Certifying the spin gap of heptalene in the Hubbard model

The molecule is C₁₂H₁₀, with the SMILES C1=CC=C2C=CC=CC=C2C=C1. Its 12 carbons, numbered in that order, have one π orbital each, and the 13 bonds are 1–2–…–12, 1–12 and 4–10. The Hamiltonian is H = −t Σ hᵢⱼ + U Σ nᵢ↑nᵢ↓, where hᵢⱼ = Σσ (c†ᵢσ cⱼσ + h.c.) hops along a bond. Here t = 1 and U = 6, so energies are in units of t.

For 12 π electrons in this finite lattice model, E(S) is the lowest energy with total spin S. Which spin lies lowest, and by how much?

Bounds are rounded outwards (lower ones down, upper ones up). Gaps and ratios come from the rounded numbers.

The Hückel levels are −2.2784, −1.7321, −1.4812, −1.3174, −1, 0, 0.3111, 0.7046, 1, 1.7321, 1.8912 and 2.1701, so 12 free electrons close a shell below a gap of 0.3111. Atom by atom, the frontier orbitals are (0.41, 0, −0.41, 0, 0.41, 0, −0.41, 0, 0.41, 0, −0.41, 0) at 0 and (0, 0.41, −0.13, −0.37, −0.13, 0.41, 0, −0.41, 0.13, 0.37, 0.13, −0.41) at 0.3111. The odd ring on atoms 4, 5, 6, 7, 8, 9 and 10 puts the graph outside Lieb's theorem. The table has the first four of the seven possible spins.

S | multiplets | free electrons | E(S) ≤ (Lanczos vector)
0 | 226,512 | −15.62 | −5.223
1 | 382,239 | −15.31 | −5.046
2 | 196,625 | −13.60 | −4.433
3 | 44,044 | −11.29 | −3.617

The trial states suggest Δ = E(1) − E(0) ≈ 0.177, but a positive lower bound on Δ needs a lower bound on E(1) above −5.223. We minimize ⟨H⟩ over moments for which ⟨A†B⟩ is a positive semidefinite matrix, and verify the dual solution in interval arithmetic. The sector enters as ⟨A†Z⟩ = 0 for Z = Σnᵢ − 12 and the total Sᶻ − S and S⁺, which annihilate a multiplet's top state. Moments are averaged over the four permutations of the atoms that preserve H. Rung 0 draws A and B from 1, cᵢσ, nᵢ, nᵢ↑nᵢ↓, cᵢ↑cᵢ↓ and the spins Sᵢ, and each later rung adds a family, all together with adjoints, spin-rotated images and i ↔ j.

rung | added | moments | seconds | E(0) ≥ | E(1) ≥ | Δ ≥ | Δ ≤
0 | – | 147 and 261 | 0.3 | −15.461 | −15.293 | −10.070 | 10.415
1 | nᵢ↓cᵢ↑ on the 12 atoms | 202 and 371 | 0.5 | −6.762 | −6.356 | −1.133 | 1.716
2 | Sᶻᵢcⱼ↑ + S⁻ᵢcⱼ↓ on the 13 bonds | 416 and 810 | 1.4 | −5.930 | −5.712 | −0.489 | 0.884
3 | Sᶻᵢcₖ↑ + S⁻ᵢcₖ↓ on the 16 pairs i, k two bonds apart | 864 and 1781 | 9.8 | −5.709 | −5.540 | −0.317 | 0.663
4 | Sᶻᵢ(nⱼ↓ − ½)cⱼ↑ + S⁻ᵢ(nⱼ↑ − ½)cⱼ↓ on the 13 bonds | 1348 and 2767 | 28 | −5.575 | −5.415 | −0.192 | 0.529
5 | three-site density matrices, ρ ⪰ 0 on the 16 connected triples | 1526 and 3201 | 51 | −5.547 | −5.369 | −0.146 | 0.501
6 | nᵢcⱼ↑ on the 13 bonds | 2096 and 4352 | 102 | −5.537 | −5.355 | −0.132 | 0.491

No rung proves Δ > 0: the last leaves 0.309 between the bounds on E(1), which is 1.7 times the expected gap. The differences of each rung's two lower bounds, 0.406, 0.218, 0.169, 0.160, 0.178 and 0.182 from rung 1 on, are only estimates. At rung 3, a rotation-invariant mixture with only ⟨S²⟩ ≥ 2 has 864 moments and gives E(1) ≥ −5.701, a loss of 0.161. Keeping Sᶻ = 1 but dropping the condition on S⁺ gives −5.540, with no loss at these digits.

Some uncertified moments at rung 6, beside the symmetry-averaged trial states', are:

moment | S = 0, optimum | S = 0, trial | S = 1, optimum | S = 1, trial
⟨Sᶻ₁⟩ | 0.000 | 0.000 | 0.121 | 0.076
⟨Sᶻ₂⟩ | 0.000 | 0.000 | 0.047 | 0.093
⟨Sᶻ₃⟩ | 0.000 | 0.000 | 0.116 | 0.093
⟨Sᶻ₄⟩ | 0.000 | 0.000 | 0.053 | 0.053
⟨h₁₂⟩ | 0.796 | 0.770 | 0.759 | 0.746
⟨h₂₃⟩ | 0.810 | 0.751 | 0.801 | 0.717
⟨h₃₄⟩ | 0.770 | 0.784 | 0.724 | 0.744
⟨h₄,₁₀⟩ | 0.582 | 0.353 | 0.641 | 0.437
electrons per orbital at 0.0000 | 1.039 | 1.002 | 1.018 | 0.993
electrons per orbital at 0.3111 | 0.862 | 0.964 | 0.851 | 0.939
electrons per orbital at 0.7046 | 0.568 | 0.540 | 0.649 | 0.598
electrons per orbital at 1.0000 | 0.469 | 0.517 | 0.499 | 0.571

For other values of U the first rungs give these lower bounds on Δ.

U | E(0) ≤ | E(1) ≤ | difference | rung 1 | rung 2 | rung 3
1 | −12.776 | −12.572 | 0.204 | 0.000 | 0.081 | 0.121
2 | −10.359 | −10.235 | 0.124 | −0.506 | −0.227 | −0.140
4 | −7.126 | −6.914 | 0.212 | −1.023 | −0.452 | −0.302
8 | −4.070 | −3.930 | 0.140 | −1.059 | −0.445 | −0.276
16 | −2.119 | −2.046 | 0.073 | −0.652 | −0.262 | −0.138